Bounding an observable with 2-RDM conditions: one Si=C bond and one Si–F σ bond of the molecule F[Si]1=CCC1 with its F–Si bond stretched to 2.30 Å

The molecule C₃H₅FSi (SMILES F[Si]1=CCC1, with its heavy atoms numbered from the left), with its F–Si bond stretched from 1.61 to 2.30 Å. Bond lengths in Å: Si–C3 1.75. We keep 6 electrons in 6 localized RHF/6-31G orbitals, and freeze the other 40. Filled in the mean field: 1 = σ(Si–C3), 2 = σ(F–Si), 3 = π(Si–C3). Empty: 4 = π*(Si–C3), 5 = σ*(F–Si), 6 = σ*(Si–C3).

H = Σ h_pq E_pq + ½ Σ (pq|rs)(E_pq E_rs − δ_qr E_ps), where E_pq = a_p†a_q + b_p†b_q, and a and b annihilate up and down electrons. Our bounds are for this finite model, defined by these rounded integrals, with h_pq = h_qp, (pq|rs) = (qp|rs) = (rs|pq) and all others zero. Repulsion integrals under 6 were replaced by their mean field. All energies are in millihartree.
h11 = −2459, h22 = −2116, h33 = −1869, h44 = −1683, h55 = −1625, h66 = −1705, h12 = 9, h15 = −10, h16 = 100, h25 = −7, h26 = −36, h34 = 84, h56 = 157
(11|11) = 573, (11|22) = 207, (11|33) = 410, (11|44) = 386, (11|55) = 309, (11|66) = 497, (22|22) = 720, (22|33) = 190, (22|44) = 220, (22|55) = 426, (22|66) = 225, (33|33) = 379, (33|44) = 362, (33|55) = 263, (33|66) = 380, (44|44) = 369, (44|55) = 287, (44|66) = 375, (55|55) = 397, (55|66) = 305, (66|66) = 470
(13|13) = 52, (14|14) = 22, (15|15) = 21, (16|16) = 117, (25|25) = 114, (26|26) = 10, (34|34) = 113, (35|35) = 9, (36|36) = 22, (45|45) = 13, (46|46) = 29, (56|56) = 21
(11|12) = −17, (11|15) = 26, (11|16) = −68, (11|25) = −46, (11|26) = 30, (11|34) = −57, (11|56) = 15, (22|15) = −27, (22|16) = 33, (22|25) = 162, (22|26) = −46, (22|34) = 47, (22|56) = −25, (33|12) = −10, (33|15) = 16, (33|16) = −49, (33|25) = −35, (33|26) = 19, (33|34) = −64, (33|56) = 15, (44|15) = 7, (44|16) = −36, (44|25) = −37, (44|26) = 16, (44|34) = −39, (44|56) = 11, (55|12) = 8, (55|15) = −12, (55|16) = 41, (55|25) = 9, (55|26) = −8, (55|34) = 49, (55|56) = −12, (66|12) = −11, (66|15) = 7, (66|16) = −66, (66|25) = −40, (66|26) = 27, (66|34) = −54, (66|56) = 8
(12|15) = −7, (12|16) = 16, (12|25) = −7, (12|34) = 13, (12|56) = −6, (13|24) = 6, (13|46) = 35, (14|36) = 21, (14|45) = −6, (15|16) = −7, (15|56) = 17, (16|25) = −10, (16|26) = −7, (16|34) = 86, (16|56) = −18, (24|45) = −6, (25|26) = −20, (25|34) = −9, (26|34) = −10, (34|56) = −8, (35|45) = 9

We want two-sided bounds on A = n6, the number of electrons in σ*(Si–C3), in the lowest singlet. Which conditions matter for it? The variational 2-RDM (two-electron reduced density matrix) lower bound, or bootstrap, is a semidefinite program. Its unknowns are the one- and two-body moments (expectation values), and it minimizes ⟨H⟩ under conditions that the true state meets. The moments that it finds, the minimizer, need not be those of any state. They can be taken real, and averaged over spin rotations and the changes of orbitals' signs that leave H unchanged. We start with the sum rules ⟨N⟩ = 6, ⟨E_pq N⟩ = 6⟨E_pq⟩ and ⟨S²⟩ = 0, and with ⟨O†O⟩ ≥ 0 for every O that removes two electrons (the P condition), adds two (Q) or moves one (G). To bound A, we minimize ⟨A⟩ or ⟨−A⟩ instead, with the ceiling ⟨H⟩ ≤ −8157.40, which is just above the energy of multireference CISD (up to two electrons moved from 222000 or 220200). We build several such CI states with the help of the exact eigenvector, and pick one with a small error. At each step we try further conditions, going on to larger ones, up to a limit, if none gains much. We shortlist them by their results, and from that list keep the cheapest that narrows the range at least two thirds as much as the best. Tables also give the gain in the energy bound.

For orbital 1, say, α1 = a1†a1, β1 = b1†b1, α1′ = 1 − α1, n1 = E11, m1 = 2 − n1, S1 is its spin, and z1 and s1 project on zero and single occupation. A configuration lists the number of electrons in each orbital. We compare with a trial state, here the lowest singlet eigenvector, at −8158.097. Its main configurations, with their weights rounded down, are 222000 92.1%, 220200 4.1%, 121101 1.3%, 202020 0.96%, 022002 0.55%, 202011 0.15%. Numbers are computed in floating point unless they are called proved. Proved bounds are rounded outwards. Unproved energies and gains can be off by 1 in their last digit, as we round them so that they add up. Working uses the printed numbers, an expectation value given without working uses the unrounded moments, and a 0 may be a small number rounded.

The trial state has ⟨A⟩ = 0.0315. Adding λA to H, made Hermitian, would change its energy by λ⟨A⟩ − ½χλ² to second order, with χ = 0.0786 per hartree. So actual states with a small extra energy g can shift ⟨A⟩ by about √(2χg). P, Q and G bound the energy by −8161.733, which is g = 4.333 below the ceiling, and that suggests a range of ±0.0261. Diagonalizing H + λA for all λ shows that actual singlet states within that g shift it by −0.0203 and +0.0329 at most.

Step 1. The range is 0.0132 to 0.0764, a width of 0.0632. We always look at the end that is further from the trial state's value. Here that is the upper end, the minimizer of ⟨−A⟩. We show a few of the moments, rounded, in units of 10⁻⁴. We mostly pick ones that differ a lot from the trial state's, or that A or a test below depends on.
moment | meaning | trial state | minimizer
m3 | holes in π(Si–C3) | 1024 | 1419
n6 | electrons in σ*(Si–C3) | 315 | 764
z1 | σ(Si–C3) empty | 72 | 152
m1n4 | holes in σ(Si–C3) times electrons in π*(Si–C3) | 183 | 420
S1·S3 | spin correlation of σ(Si–C3) and π(Si–C3) | −77 | −198
E65 | an electron from σ*(F–Si) to σ*(Si–C3) | −129 | −320
E61E43 | electrons from σ(Si–C3) to σ*(Si–C3) and from π(Si–C3) to π*(Si–C3) | −1959 | −2574
Against the trial state, the minimizer changes the terms of H that move no electrons by +33.99. Among the others, it saves most on moving two electrons from σ(Si–C3) and π(Si–C3) to π*(Si–C3) and σ*(Si–C3) (−12.38), then a pair from σ(Si–C3) to σ*(Si–C3) (−7.04), then an electron from σ*(F–Si) to σ*(Si–C3) (−6.64).
With K = n4 + n5 + n6 electrons excited, ⟨K(K − 1)⟩/⟨K⟩ would be 1 for double excitations alone. It is 1.07 in the trial state and 1.49 in the minimizer, whose excitations come in larger bunches.

In the first two steps we search separately for broken equations ⟨[H, E_pq]⟩ = 0, and may reserve a numbered test for one of them, even if other kinds of test promise more. To find the other numbered tests, we scan thousands of simple inequalities at the minimizer, and pick a few that it breaks, favouring short ones with a large estimated gain.

(1) An eigenstate's energy doesn't change to first order when σ*(F–Si) is rotated into σ*(Si–C3), so ⟨[H, E65]⟩ = 0. We write out the commutator's largest terms, with the moments as plain numbers, and add the others last.
⟨[H, E65]⟩ = ⟨−194 n6 + 194 n5 − 104 E52E62 − 20 E52² + 123 E65 + 201 E65m2 − 188 E65m1 + …⟩ = −194(0.0764) + 194(0.0407) − 104(0.0621) − 20(−0.2244) + 123(−0.032) + 201(−0.0174) − 188(−0.0173) + 7.26 ≈ −5.82, which is impossible.

(2) The spin of σ(Si–C3) can't pair fully with π(Si–C3) and σ*(Si–C3) at once. They have spin j ≤ 1, and its product with a spin ½ is at least −(j + 1)/2. So S1·(S3 + S6) ≥ −s1.
⟨s1 + S1·S3 + S1·S6⟩ = 215 + (−198) + (−83) = −66, which is impossible. The trial state gives 4.5.

(3) X = α1′ + α3′ − α4 takes integer values, so X(X − 1) ≥ 0.
⟨½X(X − 1)⟩ = ⟨α4 + α1′α3′ − α1′α4 − α3′α4⟩ = 565 + 22 − 81 − 546 = −40, which is impossible. The trial state gives 0.

Erdahl's T1 condition is ⟨O†O + OO†⟩ ≥ 0 for any sum O of products of three annihilators. The three-body terms cancel. T2 is like T1, but for products of a creator followed by two annihilators. Braces limit O to some orbitals. Three sets in braces give the orbitals for each of O's three factors. Doublet or quartet limits O to that spin. We can ask that a few orbitals have a positive reduced density matrix, with only the electron numbers and spins that the other orbitals can complete. Its higher moments are new unknowns, shared with any other condition on those orbitals. The Brillouin conditions are ⟨[H, E_pq]⟩ = 0, which holds in any eigenstate.
A condition's cost is its number of Lagrange multipliers: one for an equation or inequality, and r(r + 1)/2 for each spin block with r rows, which makes 2034 for P, Q and G.
To search for good orbitals for a type of condition, we estimate the gains of many choices for the end that we look at, solve with up to three of the most promising, and list the best for that end. Other candidates may just take the orbitals of a numbered test. In all we solve with 17 conditions, and list 9.
condition | cost | energy gain | least ⟨A⟩ | greatest ⟨A⟩ | width
(1) alone | 1 | 0.000 | 0.0136 | 0.0744 | 0.0608
(3) alone | 1 | 0.136 | 0.0132 | 0.0733 | 0.0601
(2) alone | 1 | 0.293 | 0.0135 | 0.0740 | 0.0605
Brillouin conditions | 15 | 0.000 | 0.0139 | 0.0740 | 0.0601
doublet T1 on {1}{3,6}{3,4,6} | 36 | 0.253 | 0.0134 | 0.0729 | 0.0595
T2 on {1,3} | 39 | 0.007 | 0.0132 | 0.0755 | 0.0623
quartet T1 on {1,3,4,5,6} | 55 | 0.455 | 0.0135 | 0.0702 | 0.0567
density matrix of {1,3,6} | 105 | 0.341 | 0.0136 | 0.0716 | 0.0580
T1 on {3,4}{3,4}{1,2,5,6} | 146 | 0.848 | 0.0144 | 0.0692 | 0.0548
The Brillouin conditions close 0% of the energy gap, and 5% of the range. We keep quartet T1 on {1,3,4,5,6}.

Step 2. We look at the upper end, the minimizer of ⟨−A⟩.
moment | meaning | trial state | minimizer
n6 | electrons in σ*(Si–C3) | 315 | 702
z1 | σ(Si–C3) empty | 72 | 151
m3n5 | holes in π(Si–C3) times electrons in σ*(F–Si) | 37 | 485
S1·S3 | spin correlation of σ(Si–C3) and π(Si–C3) | −77 | −165
E61E43 | electrons from σ(Si–C3) to σ*(Si–C3) and from π(Si–C3) to π*(Si–C3) | −1959 | −2573
⟨K(K − 1)⟩/⟨K⟩ is 1.66, against 1.07 in the trial state.

(4) W = S1·S3 − S1·S4 vanishes unless σ(Si–C3) has an unpaired electron. If only orbital 3 has one too, W ≥ −¾, and if only 4 has, W ≥ −¼. If both have, W is 0 in the quartet and ±½√3 in the doublets. So, rounding down, W ≥ −⅞ s1.
⟨⅞ s1 + S1·S3 − S1·S4⟩ = ⅞(220) + (−165) − 64 = −36.5, which is impossible. The trial state gives 15.2.

(5) This tests the amplitude for moving two electrons from σ(Si–C3) and π*(Si–C3) to π(Si–C3) and σ*(Si–C3) with the T2 operators u = b1†a1a3, v = b4†a1a6 and w = b6†a1a4, writing (u,v) for ⟨u†v + vu†⟩.
(u,u) = ⟨α1β1′α3 + α1′β1α3′⟩ = ⟨β1′ − α1′β1′ + α1′α3′ − β1′α3′⟩ = 261 − 151 + 54 − 164 = 0
(v,v) = ⟨α1β4′α6 + α1′β4α6′⟩ = ⟨α6 + α1′β4 − α1′α6 − β4α6⟩ = 351 + 115 − 239 − 183 = 44
(w,w) = ⟨α1α4β6′ + α1′α4′β6⟩ = ⟨α4 − α1′α4 + α1′β6 − α4β6⟩ = 565 − 73 + 183 − 183 = 492
(u,v) = ⟨−a6†b1†b4a3⟩ = 47
(u,w) = ⟨−a3†b6†b1a4⟩ = −123
(v,w) = ⟨−a6†b6†b4a4⟩ = −142
For O = 6u − 2v + w, (O,O) = 36(0) + 4(44) + 492 − 24(47) + 12(−123) − 4(−142) = −1368, which is impossible. The trial state gives 243.

T2′ extends T2 by letting each of its two squares add its own single annihilators, on any of the same orbitals, to O.
We solve with 34 conditions, and list 10. From a long list like this one we also drop some at random, but never the best of all for that end.
condition | cost | energy gain | least ⟨A⟩ | greatest ⟨A⟩ | width
(4) alone | 1 | 0.065 | 0.0136 | 0.0698 | 0.0562
(5) with any coefficients | 6 | 0.245 | 0.0136 | 0.0679 | 0.0543
Brillouin conditions | 15 | 0.004 | 0.0142 | 0.0684 | 0.0542
(4) for every choice of orbitals | 120 | 0.065 | 0.0136 | 0.0698 | 0.0562
quartet T2 on {1,3,4}†{1,4,6}{3,4,6} | 171 | 0.444 | 0.0141 | 0.0667 | 0.0526
T2 on {1,4,6}†{1}{3,4,6} | 216 | 0.288 | 0.0138 | 0.0678 | 0.0540
T2′ on {1,3,6}†{1,3}{1,3,4} | 573 | 0.336 | 0.0139 | 0.0676 | 0.0537
density matrix of {1,2,5,6} | 860 | 1.045 | 0.0156 | 0.0615 | 0.0459
T1 on {1,3,4,5,6} | 875 | 0.840 | 0.0152 | 0.0635 | 0.0483
quartet T2 on {1,2,3,4,5}†{1,4,5,6}{3,4,5,6} | 1275 | 0.929 | 0.0150 | 0.0614 | 0.0464
We keep the density matrix of {1,2,5,6}.

Step 3. We look at the upper end, the minimizer of ⟨−A⟩.
moment | meaning | trial state | minimizer
n6 | electrons in σ*(Si–C3) | 315 | 615
z1 | σ(Si–C3) empty | 72 | 139
m2m3 | holes in σ(F–Si) times holes in π(Si–C3) | 33 | 426
S4·S6 | spin correlation of π*(Si–C3) and σ*(Si–C3) | −75 | −150
E61E43 | electrons from σ(Si–C3) to σ*(Si–C3) and from π(Si–C3) to π*(Si–C3) | −1959 | −2489
⟨K(K − 1)⟩/⟨K⟩ is 1.56, against 1.07 in the trial state.

(6) W = 3 S4·S6 − 5 S1·S4 vanishes unless π*(Si–C3) has an unpaired electron. If only orbital 6 has one too, W ≥ −9/4, and if only 1 has, W ≥ −5/4. If both have, W is −½ in the quartet and −3 or 4 in the doublets. So W ≥ −3 s4.
⟨3 s4 + 3 S4·S6 − 5 S1·S4⟩ = 3(218) + 3(−150) − 5(60) = −96, which is impossible. The trial state gives 54.

(7) This tests the amplitude for moving two electrons from π(Si–C3) and π*(Si–C3) to σ(Si–C3) and σ*(Si–C3) with the T2 operators u = b1†a1a3, v = b4†a1a6 and w = b6†a1a4.
(u,u) = ⟨α1β1′α3 + α1′β1α3′⟩ = ⟨β1′ − α1′β1′ + α1′α3′ − β1′α3′⟩ = 249 − 139 + 47 − 138 = 19
(v,v) = ⟨α1β4′α6 + α1′β4α6′⟩ = ⟨α6 + α1′β4 − α1′α6 − β4α6⟩ = 308 + 103 − 219 − 164 = 28
(w,w) = ⟨α1α4β6′ + α1′α4′β6⟩ = ⟨α4 − α1′α4 + α1′β6 − α4β6⟩ = 558 − 63 + 162 − 164 = 493
(u,v) = ⟨−a6†b1†b4a3⟩ = 44
(u,w) = ⟨−a3†b6†b1a4⟩ = −125
(v,w) = ⟨−a6†b6†b4a4⟩ = −128
For O = 8u − 5v + w, (O,O) = 64(19) + 25(28) + 493 − 80(44) + 16(−125) − 10(−128) = −1831, which is impossible. The trial state gives 657.

We solve with 23 conditions, and list 10.
condition | cost | energy gain | least ⟨A⟩ | greatest ⟨A⟩ | width
(6) alone | 1 | 0.040 | 0.0157 | 0.0614 | 0.0457
(7) alone | 1 | 0.106 | 0.0157 | 0.0608 | 0.0451
Brillouin conditions | 15 | 0.003 | 0.0162 | 0.0601 | 0.0439
density matrix of {1,4,6} | 105 | 0.156 | 0.0159 | 0.0599 | 0.0440
T2 on {1,4,6}†{1}{3,4,6} | 216 | 0.145 | 0.0159 | 0.0602 | 0.0443
T1 on {1,3,4,6} | 220 | 0.579 | 0.0169 | 0.0576 | 0.0407
T2′ on {3,4,6}†{1,3}{4,6} | 606 | 0.389 | 0.0164 | 0.0590 | 0.0426
T1 on {1,4,6}{1,3,4,5}{3,4,5,6} | 796 | 0.837 | 0.0175 | 0.0554 | 0.0379
density matrix of {1,3,4,6} | 860 | 0.993 | 0.0180 | 0.0533 | 0.0353
T1 on {1,3,4,5,6} | 875 | 0.913 | 0.0178 | 0.0551 | 0.0373
We keep T1 on {1,4,6}{1,3,4,5}{3,4,5,6}.

Step 4. We look at the upper end, the minimizer of ⟨−A⟩.
moment | meaning | trial state | minimizer
n6 | electrons in σ*(Si–C3) | 315 | 554
m3n5 | holes in π(Si–C3) times electrons in σ*(F–Si) | 37 | 351
S3·S4 | spin correlation of π(Si–C3) and π*(Si–C3) | −71 | −97
S4·S6 | spin correlation of π*(Si–C3) and σ*(Si–C3) | −75 | −126
E61E43 | electrons from σ(Si–C3) to σ*(Si–C3) and from π(Si–C3) to π*(Si–C3) | −1959 | −2365
⟨K(K − 1)⟩/⟨K⟩ is 1.38, against 1.07 in the trial state.

(8) The spin of π*(Si–C3) can't pair fully with π(Si–C3) and σ*(Si–C3) at once. They have spin j ≤ 1. So S4·(S3 + S6) ≥ −s4.
⟨s4 + S3·S4 + S4·S6⟩ = 214 + (−97) + (−126) = −9, which is impossible. The trial state gives 5.2.

We solve with 25 conditions, and list 10.
condition | cost | energy gain | least ⟨A⟩ | greatest ⟨A⟩ | width
(8) alone | 1 | 0.000 | 0.0175 | 0.0553 | 0.0378
Brillouin conditions | 15 | 0.005 | 0.0181 | 0.0543 | 0.0362
density matrix of {3,4,6} | 105 | 0.027 | 0.0176 | 0.0551 | 0.0375
T2 on {3,4}†{3,4}{1,5,6} | 378 | 0.049 | 0.0178 | 0.0549 | 0.0371
density matrix of {1,3,4,6} | 860 | 0.227 | 0.0182 | 0.0528 | 0.0346
T2′ on {1,2,4,5,6}†{3}{1,2,3,5} | 1248 | 0.040 | 0.0176 | 0.0546 | 0.0370
density matrices of {1,3,4,6} and {3,4,5,6} | 1720 | 0.472 | 0.0190 | 0.0508 | 0.0318
all of T1 | 2695 | 0.397 | 0.0189 | 0.0526 | 0.0337
T2 on {1,3,4}†{1,4,5,6}{1,3,4,5,6} | 3093 | 0.131 | 0.0180 | 0.0542 | 0.0362
T2 on {2,3,4,5,6}†{1,3,4,6}{1,4,5,6} | 7945 | 0.192 | 0.0182 | 0.0537 | 0.0355
We keep the density matrices of {1,3,4,6} and {3,4,5,6}.

In one more step we solve with 25 conditions, but the one that we would keep narrows the range by only 5%. We stop without it.

For comparison, we add whole conditions to P, Q and G in place of ours.
condition | cost | energy gap | width | width with the Brillouin conditions too
all of T1 | 2695 | 1.223 | 0.0371 | 0.0354
all of T2′ | 30201 | 0.146 | 0.0235 | 0.0225

For the conditions that we kept, the Lagrange multipliers write A and −A as constants plus terms with nonnegative expectation values (sum-of-squares certificates, too long to print). Rounding them and the trial state, checking in exact arithmetic and rounding the result outwards proves 0.0190 ≤ ⟨A⟩ ≤ 0.0508.